Which rows of the Q and G conditions a lower bound can do without

Example 1: diphosphene with its P2–H4 bond stretched to 1.65 Å, in 6-31G

Diphosphene (H₂P₂, SMILES P=P, with its heavy atoms numbered from the left), with its P2–H4 bond stretched from 1.40 to 1.65 Å. Its nuclei are fixed at these points, in Å:
P1 0.113 −1.002 0
P2 −0.128 0.999 0
H3 −1.262 −1.286 0
H4 1.488 1.332 0
We keep 12 electrons in 20 localized RHF/6-31G orbitals, and freeze 20 core electrons. Filled in Hartree–Fock: 1 = sp(P1), 2 = σ(P1–P2), 3 = πz(P1–P2), 4 = σ(P1–H3), 5 = sp(P2), 6 = σ(P2–H4). Empty: 7 = σ*(P1–P2), 8 = πz*(P1–P2), 9 = σ*(P1–H3), 10 = σ*(P2–H4). Outer (empty, and beyond the valence shells): 11–14 = s, px, py, pz on P1; 15–18 = s, px, py, pz on P2; 19 = s on H3; 20 = s on H4.

H is the Hamiltonian in these orbitals, defined by its integrals rounded to doubles, and E₀ is its lowest singlet energy, in this finite basis and not the continuum. Energies are in millihartree, measured from the Hartree–Fock energy, rounded to −682.46866 hartree. Hartree–Fock means the solution that our iterations reach, which need not be the lowest. Bounds are proved, rounding errors included, and other numbers are only computed. The bounds are rounded outwards, and the windows between them come from the printed numbers, as do percentages. A solve can stop short of its optimum, usually by under 0.1 millihartree, so two solves of the same program can differ slightly.

A lower bound L comes from a semidefinite program that writes H − L as a sum of squares, plus terms that vanish at this electron number and spin. The P, Q and G conditions supply the squares O†O in which O is a sum of terms a_p a_q (P), of terms a†_p a†_q (Q), or of terms a†_p a_q and a constant (G). The T2′ condition supplies (C + u)†(C + u) + (C + v)(C + v)†, whose three-body parts cancel. Here C is a sum of cubic terms a†_p a_q a_r, and u and v are sums of single annihilators. We use the doublet part of T2′, in which C has spin ½ and is a sum of terms E_pq a_r, where E_pq = a†_p↑ a_q↑ + a†_p↓ a_q↓. The dual program minimizes the energy over one- and two-electron density matrices that give the vanishing terms a zero mean and no allowed square a negative one. No real state need have these relaxed density matrices. A square's mean is a quadratic form in its coefficients, so each condition says that this form's matrix has no negative eigenvalue. To write it, we normal-order the terms with respect to Hartree–Fock, and count distinct products of spin-orbital operators as orthonormal.

An upper bound comes from a trial state, for which we try two or more choices of orbitals and starting point, suggested by a rough solve with T2′, and keep the most promising. Apart from the bound, we compute the state's second-order perturbation correction, from a random sample of its terms if there are too many to sum.

A selected-CI trial state of about 1 million determinants in localized orbitals gives E₀ ≤ −157.9, and second-order perturbation theory would lower its energy by 0.18. P, Q and G give E₀ ≥ −206.0, so the window between the bounds is 48.1 wide.

We also impose T2′ on the 720 index triples pqr with both annihilators occupied in the mean field, and keep it throughout this search. Then E₀ ≥ −189.8, a window of 31.9.

Each of P, Q and G splits into blocks by the spin of O, with a row for each of its orthonormal two-operator terms. The table describes an optimal certificate, apart from its T2′ squares. A block's weight is the sum of its squared coefficients, its rank counts the orthogonal squares that weigh over 1 millihartree, and its slack is the mean of its squares in the trial state. A spin multiplet of squares counts once in the rank, and in full in the weight. With T2′, the ranks can depend on how many squares our solver starts with, and need not be what the optimum requires.
block | rows | rank | weight | slack
singlet P | 210 | 105 | 6400 | 2.5
triplet P | 190 | 73 | 7300 | 1.3
singlet Q | 210 | 13 | 1100 | 2.4
triplet Q | 190 | 2 | 110 | 0.4
singlet G | 400 | 82 | 9000 | 14.4
triplet G | 400 | 45 | 4400 | 4.1

We now remove rows from Q and G, to make the program smaller. We sort the orbitals into classes: f = 1–6 (filled); e = 7–10 (empty valence); o = 11–20 (outer). The rows f†o of G are the terms a†_p a_q with p in f and q in o, the rows f†o† of Q are the terms a†_p a†_q, and ∗ is any orbital. Each round tries several removals, solves each roughly to find its loss, and keeps the one that loses least per row. We then solve that one accurately, so its bound can differ a little from what the loss suggests. Before solving, we find the rows' weight in the present certificate, and their deletion cost: the mean that the squares would have at the relaxed density matrices, where they now vanish, if we just deleted those terms.

A round's candidates are all such sets of rows, each within one block, that hold over 3.5% of the rows left in Q and G, counting as one any that would remove the same pairs of orbitals from the same block. If we have more than eight to choose from, we try the four with the lowest value of (deletion cost + 0.01 × weight + 0.3)/rows^1.5, and four others at random. We leave out of the tables any whose solve doesn't converge. We stop after 11 rounds, or sooner if our losses reach half the window of P, Q and G, or if a round has fewer than four removals to compare.

Round 1, with 1200 rows of Q and G. We try 8 of the 32 candidates.
removal | rows | weight | deletion cost
(a) f†o† from triplet Q | 60 | 2.1 | 0.03
(b) o†o† from triplet Q | 45 | 0.0 | 0.00
(c) o†∗† from triplet Q | 145 | 2.1 | 0.04
(d) ∗†∗† from triplet Q | 190 | 110 | 0.00
(e) f†∗ from singlet G | 120 | 6400 | 118
(f) ∗†o from singlet G | 200 | 5200 | 24.5
(g) e†∗ from triplet G | 80 | 880 | 7.8
(h) o†∗ from triplet G | 200 | 540 | 2.9
Losses (here and below, from the unrounded bounds), smallest first: (b) 0.00, (a) 0.03, (c) 0.04, (d) 0.15, (h) 2.3, (g) 4.7, (f) 294, (e) 691.
We remove (b), which leaves E₀ ≥ −189.8, a window of 31.9.

Round 2, with 1155 rows of Q and G. We try 8 of the 31 candidates.
removal | rows | weight | deletion cost
(a) f†o† from triplet Q | 60 | 2.1 | 0.03
(b) f†∗† from triplet Q | 99 | 110 | 0.01
(c) o†∗† from triplet Q | 100 | 2.1 | 0.04
(d) ∗†∗† from triplet Q | 145 | 110 | 0.00
(e) e†∗ from singlet G | 80 | 1400 | 88.6
(f) ∗†f from singlet G | 120 | 1600 | 114
(g) ∗†e from singlet G | 80 | 2200 | 77.3
(h) o†∗ from triplet G | 200 | 540 | 2.9
Losses, smallest first: (a) 0.03, (c) 0.04, (b) 0.15, (d) 0.15, (h) 2.3, (f) 463, (e) 507, (g) 514.
We remove (c), which leaves E₀ ≥ −189.9, a window of 32.0.

Round 3, with 1055 rows of Q and G. We try 8 of the 33 candidates.
removal | rows | weight | deletion cost
(a) f†o† from singlet Q | 60 | 14 | 0.41
(b) e†o† from singlet Q | 40 | 1.7 | 1.6
(c) o†∗† from singlet Q | 155 | 18 | 3.8
(d) ∗†∗† from singlet Q | 210 | 1100 | 0.00
(e) f†∗ from singlet G | 120 | 6400 | 118
(f) e†o from triplet G | 40 | 750 | 1.5
(g) o†e from triplet G | 40 | 22 | 0.76
(h) o†∗ from triplet G | 200 | 540 | 2.9
Losses, smallest first: (g) 0.50, (a) 0.57, (f) 1.5, (b) 1.6, (h) 2.3, (c) 3.5, (d) 13.4, (e) 714.
We remove (a), which leaves E₀ ≥ −190.4, a window of 32.5.

Round 4, with 995 rows of Q and G. We try 8 of the 34 candidates.
removal | rows | weight | deletion cost
(a) e†∗† from singlet Q | 74 | 110 | 17.3
(b) o†∗† from singlet Q | 95 | 3.3 | 3.2
(c) ∗†∗† from triplet Q | 45 | 85 | 0.00
(d) f†o from singlet G | 60 | 3300 | 15.8
(e) o†e from singlet G | 40 | 98 | 4.7
(f) e†o from triplet G | 40 | 750 | 1.5
(g) o†f from triplet G | 60 | 1.9 | 1.8
(h) o†∗ from triplet G | 200 | 540 | 3.0
Losses, smallest first: (c) 0.12, (g) 0.73, (f) 1.5, (h) 2.3, (b) 3.0, (a) 12.8, (e) 16.4, (d) 90.5.
We remove (c), which leaves E₀ ≥ −190.6, a window of 32.7.

Round 5, with 950 rows of Q and G. We try 8 of the 32 candidates.
removal | rows | weight | deletion cost
(a) e†o† from singlet Q | 40 | 1.6 | 1.5
(b) o†o† from singlet Q | 55 | 1.7 | 1.7
(c) o†∗† from singlet Q | 95 | 3.3 | 3.2
(d) ∗†o from singlet G | 200 | 5200 | 24.7
(e) f†f from triplet G | 36 | 620 | 2.3
(f) e†∗ from triplet G | 80 | 900 | 8.1
(g) o†f from triplet G | 60 | 1.9 | 1.8
(h) o†∗ from triplet G | 200 | 550 | 3.0
Losses, smallest first: (g) 0.75, (a) 1.5, (b) 1.9, (h) 2.4, (c) 3.0, (e) 3.0, (f) 5.5, (d) 335.
We remove (h), which leaves E₀ ≥ −192.9, a window of 35.0.

Round 6, with 750 rows of Q and G. We try 8 of the 28 candidates.
removal | rows | weight | deletion cost
(a) o†o† from singlet Q | 55 | 2.0 | 2.0
(b) o†∗† from singlet Q | 95 | 3.7 | 3.6
(c) ∗†∗† from singlet Q | 150 | 1100 | 0.00
(d) f†f from singlet G | 36 | 1600 | 31.2
(e) f†o from singlet G | 60 | 2900 | 15.1
(f) f†∗ from singlet G | 120 | 6100 | 119
(g) e†o from singlet G | 40 | 790 | 2.7
(h) ∗†∗ from triplet G | 200 | 2000 | 0.00
Losses, smallest first: (a) 2.2, (b) 3.4, (h) 4.5, (c) 14.6, (g) 22.9, (e) 96.9, (d) 337, (f) 827.
We remove (h), which leaves E₀ ≥ −197.4, a window of 39.5.

Round 7, with 550 rows of Q and G. We try 8 of the 23 candidates.
removal | rows | weight | deletion cost
(a) e†o† from singlet Q | 40 | 1.8 | 1.7
(b) o†o† from singlet Q | 55 | 2.0 | 2.0
(c) o†∗† from singlet Q | 95 | 3.8 | 3.6
(d) ∗†∗† from singlet Q | 150 | 1200 | 0.00
(e) f†f from singlet G | 36 | 1600 | 26.9
(f) f†∗ from singlet G | 120 | 6200 | 118
(g) e†∗ from singlet G | 80 | 1300 | 88.9
(h) o†f from singlet G | 60 | 19 | 18.4
Losses, smallest first: (a) 1.8, (b) 2.2, (c) 3.7, (d) 18.9, (h) 26.2, (e) 779, (g) 1040, (f) 1310.
We remove (c), which leaves E₀ ≥ −201.1, a window of 43.2.

Round 8, with 455 rows of Q and G. We try 8 of the 21 candidates.
removal | rows | weight | deletion cost
(a) ∗†∗† from singlet Q | 55 | 840 | 0.00
(b) f†f from singlet G | 36 | 1700 | 27.4
(c) f†e from singlet G | 24 | 1800 | 66.0
(d) e†o from singlet G | 40 | 760 | 2.7
(e) o†e from singlet G | 40 | 130 | 6.8
(f) o†o from singlet G | 100 | 980 | 6.5
(g) o†∗ from singlet G | 200 | 1100 | 31.8
(h) ∗†∗ from singlet G | 400 | 9100 | 0.32
Losses, smallest first: (a) 15.2, (e) 22.1, (d) 33.8, (c) 304, (f) 382, (g) 621, (b) 800, (h) 1820.
We remove (a), which leaves E₀ ≥ −216.3, a window of 58.4.

In all, removing 67% of the rows of Q and G has taken the window from 31.9 to 58.4.

Example 2: H₉⁻ as a flat ring with equal angles and spacing 1.05 Å (singlet), in 6-31G

The definitions and methods carry over from above, with every symbol now referring to this example.

H₉⁻, as a flat ring with equal angles and spacing 1.05 Å. Its nuclei are fixed at these points, in Å:
H1 0 0 1.535
H2 0.987 0 1.176
H3 1.512 0 0.267
H4 1.329 0 −0.767
H5 0.525 0 −1.442
H6 −0.525 0 −1.442
H7 −1.329 0 −0.767
H8 −1.512 0 0.267
H9 −0.987 0 1.176
We keep all 10 electrons in 18 localized RHF/6-31G orbitals. Filled in Hartree–Fock: 1 = σ(H2–H1–H9), 2 = σ(H2–H3), 3 = σ(H4–H5), 4 = σ(H6–H7), 5 = σ(H7–H8–H9). Empty: 6 = σ*(H1–H2–H3), 7 = σ*(H1–H9–H8), 8 = σ*(H3–H4–H5), 9 = σ*(H6–H7–H8). Outer (empty, and beyond the valence shells): 10 = s on H1; 11 = s on H2; 12 = s on H3; 13 = s on H4; 14 = s on H5; 15 = s on H6; 16 = s on H7; 17 = s on H8; 18 = s on H9.

Energies are in millihartree, measured from the Hartree–Fock energy, rounded to −4.82409 hartree.

A selected-CI trial state of about 500,000 determinants in natural orbitals gives E₀ ≤ −141.7, and second-order perturbation theory would lower its energy by 0.21. P, Q and G give E₀ ≥ −169.6, so the window between the bounds is 27.9 wide.

We also impose T2′ on the 2916 index triples pqr with at most one outer index, and keep it throughout this search. Then E₀ ≥ −147.7, a window of 6.0.

The table describes an optimal certificate, apart from its T2′ squares.
block | rows | rank | weight | slack
singlet P | 171 | 61 | 7900 | 0.3
triplet P | 153 | 59 | 9600 | 0.2
singlet Q | 171 | 7 | 1200 | 0.3
triplet Q | 153 | 0 | under 1 | 0.0
singlet G | 324 | 30 | 4000 | 1.7
triplet G | 324 | 19 | 380 | 0.0

We now remove rows from Q and G, to make the program smaller. We sort the orbitals into classes: f = 1–5 (filled); e = 6–9 (empty valence); o = 10–18 (outer).

Round 1, with 972 rows of Q and G. We try 8 of the 38 candidates.
removal | rows | weight | deletion cost
(a) f†∗† from singlet Q | 80 | 1200 | 12.6
(b) o†∗† from triplet Q | 117 | 0.0 | 0.00
(c) ∗†∗† from triplet Q | 153 | 0.0 | 0.00
(d) ∗†e from singlet G | 72 | 1200 | 31.6
(e) e†∗ from triplet G | 72 | 9.9 | 0.05
(f) o†e from triplet G | 36 | 0.2 | 0.00
(g) o†∗ from triplet G | 162 | 9.4 | 0.03
(h) ∗†f from triplet G | 90 | 1.9 | 0.07
Losses (here and below, from the unrounded bounds), smallest first: (c) 0.00, (b) 0.00, (e) 0.00, (f) 0.00, (h) 0.00, (g) 0.01, (a) 0.85, (d) 3.5.
We remove (c), which leaves E₀ ≥ −147.7, a window of 6.0.

Round 2, with 819 rows of Q and G. We try 8 of the 31 candidates.
removal | rows | weight | deletion cost
(a) f†∗† from singlet Q | 80 | 1200 | 12.6
(b) ∗†∗ from singlet G | 324 | 4000 | 0.15
(c) e†o from triplet G | 36 | 8.4 | 0.01
(d) e†∗ from triplet G | 72 | 9.9 | 0.05
(e) o†o from triplet G | 81 | 9.2 | 0.01
(f) o†∗ from triplet G | 162 | 9.4 | 0.03
(g) ∗†f from triplet G | 90 | 1.9 | 0.07
(h) ∗†∗ from triplet G | 324 | 380 | 0.00
Losses, smallest first: (c) 0.00, (d) 0.00, (e) 0.00, (g) 0.00, (f) 0.01, (h) 0.01, (a) 0.85, (b) 3.8.
We remove (c), which leaves E₀ ≥ −147.7, a window of 6.0.

Round 3, with 783 rows of Q and G. We try 8 of the 30 candidates.
removal | rows | weight | deletion cost
(a) f†∗† from singlet Q | 80 | 1200 | 12.6
(b) f†o from singlet G | 45 | 1300 | 2.7
(c) o†e from singlet G | 36 | 13 | 0.45
(d) e†∗ from triplet G | 36 | 1.2 | 0.04
(e) o†o from triplet G | 81 | 5.4 | 0.01
(f) o†∗ from triplet G | 162 | 5.5 | 0.02
(g) ∗†f from triplet G | 90 | 1.7 | 0.06
(h) ∗†e from triplet G | 72 | 7.1 | 0.05
Losses, smallest first: (f) 0.00, (d) 0.00, (e) 0.00, (g) 0.00, (h) 0.00, (c) 0.39, (a) 0.85, (b) 0.99.
We remove (f), which leaves E₀ ≥ −147.7, a window of 6.0.

Round 4, with 621 rows of Q and G. We try 8 of the 27 candidates.
removal | rows | weight | deletion cost
(a) f†o† from singlet Q | 45 | 4.4 | 0.09
(b) f†∗† from singlet Q | 80 | 1200 | 12.7
(c) o†∗† from singlet Q | 126 | 7.2 | 2.8
(d) e†∗ from singlet G | 72 | 660 | 36.7
(e) e†∗ from triplet G | 36 | 0.0 | 0.00
(f) ∗†f from triplet G | 45 | 0.0 | 0.00
(g) ∗†e from triplet G | 36 | 1.0 | 0.00
(h) ∗†∗ from triplet G | 126 | 120 | 0.00
Losses, smallest first: (h) 0.00, (e) 0.00, (f) 0.00, (g) 0.00, (a) 0.10, (b) 0.89, (c) 0.89, (d) 3.7.
We remove (h), which leaves E₀ ≥ −147.7, a window of 6.0.

Round 5, with 495 rows of Q and G. We try 8 of the 23 candidates.
removal | rows | weight | deletion cost
(a) f†o† from singlet Q | 45 | 4.4 | 0.09
(b) o†o† from singlet Q | 45 | 1.6 | 1.6
(c) o†∗† from singlet Q | 126 | 7.2 | 2.8
(d) ∗†∗† from singlet Q | 171 | 1300 | 0.00
(e) f†∗ from singlet G | 90 | 2700 | 44.9
(f) e†f from singlet G | 20 | 29 | 28.2
(g) o†e from singlet G | 36 | 13 | 0.45
(h) o†∗ from singlet G | 162 | 780 | 7.3
Losses, smallest first: (a) 0.10, (g) 0.39, (b) 0.92, (c) 0.92, (d) 0.92, (f) 3.1, (e) 3.9, (h) 3.9.
We remove (a), which leaves E₀ ≥ −147.8, a window of 6.1.

Round 6, with 450 rows of Q and G. We try 8 of the 23 candidates.
removal | rows | weight | deletion cost
(a) f†e† from singlet Q | 20 | 20 | 0.21
(b) e†o† from singlet Q | 36 | 1.1 | 1.1
(c) o†o† from singlet Q | 45 | 1.5 | 1.5
(d) o†∗† from singlet Q | 81 | 2.7 | 2.6
(e) f†f from singlet G | 25 | 490 | 11.7
(f) f†o from singlet G | 45 | 1400 | 2.7
(g) o†e from singlet G | 36 | 13 | 0.46
(h) ∗†f from singlet G | 90 | 530 | 44.1
Losses, smallest first: (a) 0.24, (g) 0.39, (b) 0.65, (d) 0.82, (c) 0.83, (f) 1.0, (e) 3.4, (h) 3.9.
We remove (d), which leaves E₀ ≥ −148.6, a window of 6.9.

Round 7, with 369 rows of Q and G. We try 8 of the 21 candidates.
removal | rows | weight | deletion cost
(a) f†e† from singlet Q | 20 | 0.0 | 0.00
(b) f†∗† from singlet Q | 35 | 0.0 | 0.00
(c) e†∗† from singlet Q | 30 | 0.0 | 0.00
(d) ∗†∗† from singlet Q | 45 | 0.0 | 0.00
(e) e†o from singlet G | 36 | 270 | 0.65
(f) e†∗ from singlet G | 72 | 710 | 40.0
(g) ∗†e from singlet G | 72 | 1400 | 34.8
(h) ∗†o from singlet G | 162 | 3000 | 6.4
Losses, smallest first: (d) 0.00, (a) 0.00, (b) 0.00, (c) 0.00, (e) 0.88, (g) 3.9, (f) 4.2, (h) 4.4.
We remove (d), which leaves E₀ ≥ −148.6, a window of 6.9.

Round 8, with 324 rows of Q and G. We try 8 of the 16 candidates.
removal | rows | weight | deletion cost
(a) e†f from singlet G | 20 | 31 | 30.4
(b) e†e from singlet G | 16 | 410 | 8.4
(c) o†e from singlet G | 36 | 15 | 0.51
(d) o†o from singlet G | 81 | 820 | 2.7
(e) o†∗ from singlet G | 162 | 840 | 8.2
(f) ∗†f from singlet G | 90 | 620 | 48.0
(g) ∗†o from singlet G | 162 | 3000 | 6.4
(h) ∗†∗ from singlet G | 324 | 5100 | 0.15
Losses, smallest first: (c) 0.43, (b) 3.1, (a) 3.5, (d) 3.7, (f) 4.3, (e) 4.4, (g) 4.4, (h) 4.5.
We remove (c), which leaves E₀ ≥ −149.0, a window of 7.3.

Round 9, with 288 rows of Q and G. We try 8 of the 15 candidates.
removal | rows | weight | deletion cost
(a) f†e from singlet G | 20 | 970 | 25.1
(b) e†o from singlet G | 36 | 310 | 0.82
(c) o†f from singlet G | 45 | 5.0 | 4.9
(d) o†o from singlet G | 81 | 730 | 2.6
(e) o†∗ from singlet G | 126 | 730 | 7.6
(f) ∗†f from singlet G | 90 | 580 | 45.6
(g) ∗†o from singlet G | 162 | 2800 | 6.3
(h) ∗†∗ from singlet G | 288 | 4800 | 0.15
Losses, smallest first: (b) 1.1, (c) 2.2, (a) 2.8, (d) 3.3, (f) 3.9, (g) 3.9, (h) 4.0, (e) 4.0.
We remove (h), which leaves E₀ ≥ −153.1, a window of 11.4.

In all, removing 100% of the rows of Q and G has taken the window from 6.0 to 11.4.